A dilute three-dimensional Bose gas with a hard core and two repulsive steps

Spinless bosons fill space, with ħ = mass = 1 and a pair potential v(r) that is infinite for r < 0.5, 16 up to r = 0.7, 2.25 up to r = 1 and 0 beyond. We bound the ground-state energy per particle, e, in the thermodynamic limit, at the densities n = 0.0002, n = 0.000005, n = 10⁻¹² and n = 10⁻¹⁷.

Bounds on e are rounded outwards (lower ones down, upper ones up), and the gaps between them come from the printed numbers. Each k² is rounded down.

Solve ∇²f = vf outwards, with sinh(κr)/r and cosh(κr)/r, κ = √v: κ = 4 gives f′/f = 4.595 at r = 0.7 and κ = 1.5 gives f′/f = 1.4706 at r = 1. Matching 1 − a/r gives the scattering length a = 1.4706/2.4706 = 0.5952. Energies marked * are in units of the dilute limit, 2πna.

Dyson's lemma. If −∇²f + vf = k²f has f > 0 and f′ ≥ 0 up to R, then integrating along rays in the other particles' Voronoi cells gives H ≥ k²X/2, where X counts the particles with a neighbour within R. The others form a packing, so their share is at most √2/(nR³) (Hales), and e ≥ k²(1 − share)/2.

From above, take such an f with f′(b) just above 0, scaled to 1 from b on. Its product over pairs has e = (n/2)∫g(v − ½∇²ln f) (Jackson–Feenberg). The bracket is nonnegative, and as f ≤ 1 the pair distribution obeys g ≤ f²/(1 − h)², with h = n∫(1 − f²). So e ≤ e₂/(1 − h)², where e₂ = (n/2)∫(f′² + vf²).

Quantity | n = 0.0002 | n = 0.000005 | n = 10⁻¹² | n = 10⁻¹⁷
na³ | 0.0000422 | 1.05×10⁻⁶ | 2.11×10⁻¹³ | 2.11×10⁻¹⁸
R | 24 | 85 | 15000 | 700000
k² | 0.000135 | 0.00000294 | 5.29×10⁻¹³ | 5.2×10⁻¹⁸
packed share | 0.512 | 0.4606 | 0.419 | 0.412
e* ≥ | 0.0440 | 0.0424 | 0.0410 | 0.0408
b | 8 | 30 | 5000 | 200000
h | 0.0199 | 0.00681 | 0.0000376 | 5.99×10⁻⁷
e₂* | 1.0967 | 1.0243 | 1.00014 | 1.0000
e* ≤ | 1.1417 | 1.0384 | 1.0003 | 1.0001

Cells (Lieb–Yngvason). In Neumann cells of side ℓ, keep a share η of the kinetic energy, with gap Δ = ηπ²/(2ℓ²), and turn the rest into UX, with U = (1 − η)k²/2. In the constant state |0⟩ of p particles, let q be the chance that a pair is within R, and q₀ ≤ 1 its value without walls. Then ⟨X⟩ ≥ x = p(q/q₀)(1 − (1 − q₀)^(p−1)), and counting pairs gives ⟨X²⟩/⟨X⟩ ≤ w = min(p, p(p − 1)q[2 + (p − 2)(4q₀ + (p − 3)q)]/x). Since X ≥ X|0⟩⟨0|X/⟨X⟩, the cell's energy Eₚ is at least the smaller root of E² − (Δ + Uw)E + ΔUx, and E₁ = 0. If Eₚ ≥ μp − c up to a p at which Eₚ ≥ μp, superadditivity extends that to all p, and e ≥ μ − c/(nℓ³). The tables show a few p, and their x, w and Eₚ* use unrounded inputs.

n = 0.0002: ℓ = 22, R = 9, k² = 0.00277 and η = 0.39 give Δ* = 5.32, U* = 1.13 and q = 0.1723. Take μ* = 0.2821.
p | 2 | 4 | 6
x | 0.3447 | 1.532 | 2.940
w | 2.000 | 4.000 | 6.000
Eₚ* | 0.2839 | 1.047 | 1.698
Eₚ* − μ*p | −0.2803 | −0.0814 | 0.0054
The worst of all p ≤ 6 is p = 1, so e* ≥ 0.2821 − 0.2821/2.1296, which certifies 0.149.

n = 0.000005: ℓ = 84, R = 27, k² = 0.0000944 and η = 0.33 give Δ* = 12.3, U* = 1.69 and q = 0.09411. Take μ* = 0.4166.
p | 2 | 6 | 10
x | 0.1882 | 2.140 | 5.008
w | 2.000 | 6.000 | 10.00
Eₚ* | 0.2539 | 2.201 | 4.167
Eₚ* − μ*p | −0.5793 | −0.2986 | 0.001
The worst of all p ≤ 10 is p = 2, so e* ≥ 0.4166 − 0.5793/2.96352, which certifies 0.221.

n = 10⁻¹²: ℓ = 27000, R = 2800, k² = 8.13×10⁻¹¹ and η = 0.11 give Δ* = 199, U* = 9.67 and q = 0.004146. Take μ* = 1.262.
p | 2 | 10 | 20 | 40 | 60
x | 0.008291 | 0.3662 | 1.511 | 5.925 | 12.85
w | 2.000 | 2.427 | 3.759 | 9.320 | 19.17
Eₚ* | 0.07312 | 3.215 | 13.08 | 47.13 | 81.75
Eₚ* − μ*p | −2.45088 | −9.405 | −12.16 | −3.35 | 6.03
The worst of all p ≤ 60 is p = 20, so e* ≥ 1.262 − 12.16/19.683, which certifies 0.644.

n = 10⁻¹⁷: ℓ = 2×10⁶, R = 94000, k² = 2.15×10⁻¹⁵ and η = 0.044 give Δ* = 1450, U* = 27.5 and q = 0.0004123. Take μ* = 1.660.
p | 2 | 39 | 79 | 203 | 326
x | 0.0008245 | 0.6061 | 2.498 | 16.19 | 40.74
w | 2.000 | 2.635 | 4.623 | 19.76 | 49.00
Eₚ* | 0.02183 | 16.03 | 65.87 | 406.6 | 822.5
Eₚ* − μ*p | −3.29817 | −48.71 | −65.27 | 69.62 | 281.34
The worst of all p ≤ 326 is p = 79, so e* ≥ 1.660 − 65.27/80, which certifies 0.844.

Result | n = 0.0002 | n = 0.000005 | n = 10⁻¹² | n = 10⁻¹⁷
e* ≥, cells reoptimized for Temple's Ux(Δ − Uw)/(Δ − Ux) | 0.119 | 0.187 | 0.636 | 0.839
best gap/upper bound | 87% | 79% | 36% | 16%